Onsager's bound for 34 ions in a round harmonic trap

34 classical point ions move in three dimensions: 30 of kind A (charge q = 3, stiffness s = 1) and 4 of kind B (charge q = 1, stiffness s = 4). A pair at distance r has the energy qq′/r, and the trap gives each particle qsρ²/2, where ρ is its distance from the centre. Enclose the lowest energy E₀.

Bounds are rounded outwards (lower ones down, upper ones up). Percentage gaps come from the printed bounds.

Onsager's idea is to smear each charge over a ball of radius a. By Newton's theorem that can only lower the repulsions, and it adds the self-energy 3q²/(5a). The result is a charged fluid, whose energy is convex in its density, so it can't lie below the fluid's equilibrium.

The fluid. A layer that encloses the charge y balances at ρ³ = y/s, and adds (3/2)(sy²)^(1/3) per unit charge, whose integral is 0.9(sy⁵)^(1/3). Stiffer kinds lie inside, with empty gaps between them.
kind | y | ρ | energy
B | 0 to 4 | 0 to 1 | 14.400
A | 4 to 94 | 1.587 to 4.547 | 1739.925
The total is 1754.325.

Smearing also raises a particle's trap energy by (3/10)qsa². The two costs are least at a³ = q/s, when the ball has the fluid's density, and then total 0.9q²/a. The table uses the unrounded a.
kind | a | cost each | cost in all
A | 1.4422 | 5.61623 | 168.487
B | 0.63 | 1.42866 | 5.715
Subtracting 174.202 gives E₀ ≥ 1580.12.

The best of 300 numerical descents gives 1580.12 ≤ E₀ ≤ 1585.69. Its particles lie at these ρ:
kind | fluid | crystal | 2a | median distance to the nearest particle of any kind
A | 1.59–4.55 | 2 at 1.75, 28 at 3.42–3.71 | 2.88 | 2.26
B | 0.00–1.00 | 4 at 0.65–0.69 | 1.26 | 0.94

Overlapping balls account for 14.7% of the gap (uncertified, from unrounded values): 86 AA pairs within 2.88, the closest at 2.16 (13.9%); 8 AB pairs within 2.07, the closest at 1.82 (0.1%) and 4 BB pairs within 1.26, the closest at 0.93 (0.7%). The rest is the smeared crystal's energy above the fluid's. Relative to the correlation energy, 168.6, by which the crystal undercuts the 1754.325 of the fluid, the gap is 3.3%. Other shapes, each at its best size, do no better:
smearing | lower bound | gap
hollow spheres | 1571.4 | 8.5%
Gaussian clouds | 1574.2 | 6.8%
balls of one radius, 1.372 | 1574.6 | 6.6%

By the virial theorem the trap holds a third of E₀, so in any ground state its energy is between 526.70 and 528.57.